Testing whether energies add for a Coulomb-plus-cubic potential in three dimensions

A particle in three dimensions has H = −∇² + V with V = 9r³ − 1/r (ħ²/2m = 1). E₀ is its lowest energy. The ground state has no node, so work among radial states. Here ∇²ψ = ψ″ + 2ψ′/r, with weight r². Let e₁ and e₂ be the corresponding energies with V replaced by V₁ = 9r³ and by V₂ = −1/r. Prove or refute the claim E₀ ≥ e₁ + e₂.

Bounds are rounded outwards (lower ones down, upper ones up). Percentages and bounds on e₁ + e₂ come from the rounded numbers as printed.

Adding the two Hamiltonians counts the kinetic energy twice, so the claim is not automatic. For real W(r), integrating ‖ψ′ + Wψ‖² by parts gives H = A†A + U, with A = d/dr + W and U = V + div W − W², where div W = W′ + 2W/r (it is enough to treat ψ that vanish near r = 0). As A†A ≥ 0, H ≥ inf U, and a number lies under U if the difference can be written with no negative term.

For V₁. With W = ar, U = 9r³ − a²r² + 3a, and inf U is largest near a = 3.07. For W = 3r,
  div W = 9 and W² = 9r²
  U = 9r³ − 9r² + 9
  U − 23/3 = 9r³ − 9r² + 4/3 = (r − 2/3)²(9r + 3) ≥ 0
so e₁ ≥ 23/3 > 7.66.

For V₂. With W = a, U = −a² + (2a − 1)/r, and inf U is largest near a = 0.500. For W = 1/2,
  div W = 1/r and W² = 1/4
  U = −1/4
so e₂ ≥ −1/4 = −0.25.

For V. The state ψ = e^(−a²r²/2) has ⟨rⁿ⁺²⟩/⟨rⁿ⟩ = (n + 3)/(2a²) and ⟨r⟩ = 2/(√π·a), and kinetic energy 3a²/2. So ⟨H⟩ = 3a²/2 + 36/(√π·a³) − 2a/√π, which has a minimum near a = 1.91, and a = 2 gives E₀ ≤ 6 + 9/(2√π) − 4/√π = 6 + 1/(2√π) < 6.29.

So E₀ ≤ 6.29 < 7.41 ≤ e₁ + e₂, and the claim is false. Numerically (uncertified) e₁ ≈ 8.310, e₂ ≈ −0.250 and E₀ ≈ 6.221, so the sum is off by 34% of the kinetic energy (5.47).